How a potential on C4 polarizes the rest of maleimide

Maleimide, C₄H₃NO₂, is the planar ring NH–C(O)–CH–CH–C(O), numbered 1 to 5 in that order, with O6 on C2 and O7 on C5. The ring atoms lie on a circle in the yz plane, with z pointing from its centre to N1 and numbers increasing from +z towards +y, and outside bonds are radial. Its bonds, and their symmetric copies, are N1–C2 = 1.40, C2–C3 = 1.50, C3–C4 = 1.35, C2–O6 = 1.21, N–H = 1.01 and C–H = 1.09 Å. Ĥ is the Coulomb Hamiltonian of 8 π electrons (42 more are frozen) in 7 orbitals: π₁² π₂² π₃² π₄² of Hartree–Fock (RHF) in cc-pVDZ, and the 3 virtual π combinations closest to the STO-3G space. Its rounded integrals define a finite-basis problem, not the continuum one. Energies are in Eh, with totals counted from E(RHF) = −357.433 Eh. The Fock levels are π₁ −0.644 (30% on N1), π₂ −0.551 (31% each on O6 and O7), π₃ −0.433 (54% on N1), π₄ −0.422 (42% each on C3 and C4), π₅ 0.111 (21% each on C3 and C4), π₆ 0.313 (30% each on C2 and C5) and π₇ 0.340 (28% each on C3 and C4). Percentages are uncertified weights of orbitals on atoms and, below, of vectors in excitations i → a of the RHF determinant (only the largest are listed).

ψ is the lowest of 254 ¹A₁ states (in C₂v), with energy E₀. Let O_b be the number of π electrons on atom b, in Löwdin-orthogonalized projections of the valence STO-3G functions. Adding −εO_a to Ĥ, where a is C4, changes ⟨O_b⟩ by εR_b to first order. Bound R_b, first when b is C2. Bounds are rounded outwards. Widths are taken from the printed bounds; other table entries, intermediate steps and diagnostics use unrounded values.

As an exception, the self-response's ratio to the uncoupled one comes from the printed numbers. Its range is rounded outwards.

R_b = 2⟨f|K⁻¹|g⟩, where K = Ĥ − E₀, and f and g are the parts of O_aψ and O_bψ orthogonal to ψ. An untimed diagonalization, then verified, supplies ψ and the gap in K ⪰ Δ for each symmetry in which f has a part:
symmetry | states | lowest state | Δ | f consists of | ‖f‖ | ‖g‖ | ⟨f, g⟩
¹A₁ | 253 | 33% π₂ → π₅ | 0.372 | 61% π₄ → π₆ and 13% π₂ → π₇ | 0.1614 | 0.4328 | −0.0165
¹B₂ | 236 | 65% π₃ → π₅ | 0.297 | 50% π₄ → π₇ and 32% π₄ → π₅ | 0.5532 | 0.4362 | 0.021

For any x and y, with residuals r = f − Kx and s = g − Ky, J = ⟨f, y⟩ + ⟨x, s⟩ is off by ⟨r|K⁻¹|s⟩. As ‖2K⁻¹ − 1/Δ‖ ≤ 1/Δ, R_b lies in 2J + (⟨r, s⟩ ± ‖r‖‖s‖)/Δ, summed over symmetries (Barnsley–Robinson). With x = y = 0 this is (−0.01650 ± 0.1614×0.4328)/0.372 + (0.02102 ± 0.5532×0.4362)/0.297 ≈ [−0.98, 1.03]. Taking x = f/ω, with f's mean excitation energy ω = 0.570 and 0.519, and y likewise, gives 0.0329 + (−0.0002061 ± 0.02596×0.09228)/0.372 + (0.004857 ± 0.1202×0.08818)/0.297 ≈ [0.006, 0.091]. Later rows make J stationary in larger spaces: the span of O_cψ over all atoms c, or excitations of the determinant. Widths are relative to the uncertified R_b = 0.0535.
x and y | dimension | ms | 2J | centre shift | ± | R_b | relative width | R_a
x = y = 0 | 0 | 3 | 0 | 0.026 | 1 | [−0.98, 1.03] | 3760% | [0.00, 2.21]
x ∝ f, y ∝ g | 2 | 3 | 0.0329 | 0.0158 | 0.0421 | [0.006, 0.091] | 159% | [1.27, 1.38]
span of all O_cψ | 6 | 4 | 0.0366 | 0.0126 | 0.0362 | [0.013, 0.086] | 136% | [1.275, 1.363]
singles | 12 | 4 | 0.047 | 0.002 | 0.398 | [−0.35, 0.45] | 1500% | [1.12, 2.00]
up to doubles | 90 | 4 | 0.053 | 0.001 | 0.318 | [−0.27, 0.38] | 1210% | [1.15, 1.97]
up to triples | 254 | 6 | 0.0537 | −0.0013 | 0.0243 | [0.028, 0.077] | 92% | [1.330, 1.370]
up to quadruples | 419 | 7 | 0.0538 | −0.0009 | 0.0095 | [0.043, 0.063] | 37% | [1.333, 1.359]
up to quintuples | 479 | 8 | 0.05353 | 0.000028 | 0.000118 | [0.05343, 0.05368] | 0.47% | [1.336009, 1.336058]

Pooling the symmetries, with one gap and total norms, would make the doubles' interval 1.3 times as wide. The 6 vectors made from the correlated ψ give an interval 8.9 times narrower than the 90 excitations of the determinant.

For all atoms, beside the uncertified sum over uncoupled RHF orbitals:
b | bonds from C4 | ⟨f, g⟩ | uncoupled | x ∝ f, y ∝ g | span of all O_cψ | up to quintuples | first of all the trial spaces to fix the sign
C4 | 0 | 0.3320 | 1.499 | [1.27, 1.38] | [1.275, 1.363] | [1.336009, 1.336058] | x ∝ f, y ∝ g
C3 | 1 | −0.2799 | −1.344 | [−1.19, −1.08] | [−1.176, −1.088] | [−1.149382, −1.149333] | x ∝ f, y ∝ g
C5 | 1 | −0.0375 | −0.032 | [−0.157, −0.071] | [−0.148, −0.075] | [−0.11685, −0.11660] | x ∝ f, y ∝ g
N1 | 2 | −0.0053 | −0.027 | [−0.040, −0.025] | [−0.0370, −0.0284] | [−0.03278, −0.03264] | x ∝ f, y ∝ g
C2 | 2 | 0.0045 | −0.018 | [0.006, 0.091] | [0.013, 0.086] | [0.05343, 0.05368] | x ∝ f, y ∝ g
O7 | 2 | −0.0017 | 0.019 | [−0.06, 0.06] | [−0.039, 0.041] | [−0.00280, −0.00251] | up to quintuples
O6 | 3 | −0.0122 | −0.098 | [−0.15, −0.03] | [−0.133, −0.052] | [−0.08830, −0.08801] | x ∝ f, y ∝ g

Alternation of the sign with the number of bonds provably fails at N1 and O7. The uncoupled estimate has the wrong sign at C2 and O7. By the best bounds on R_a, the self-response is 0.89 to 0.90 times the uncoupled one.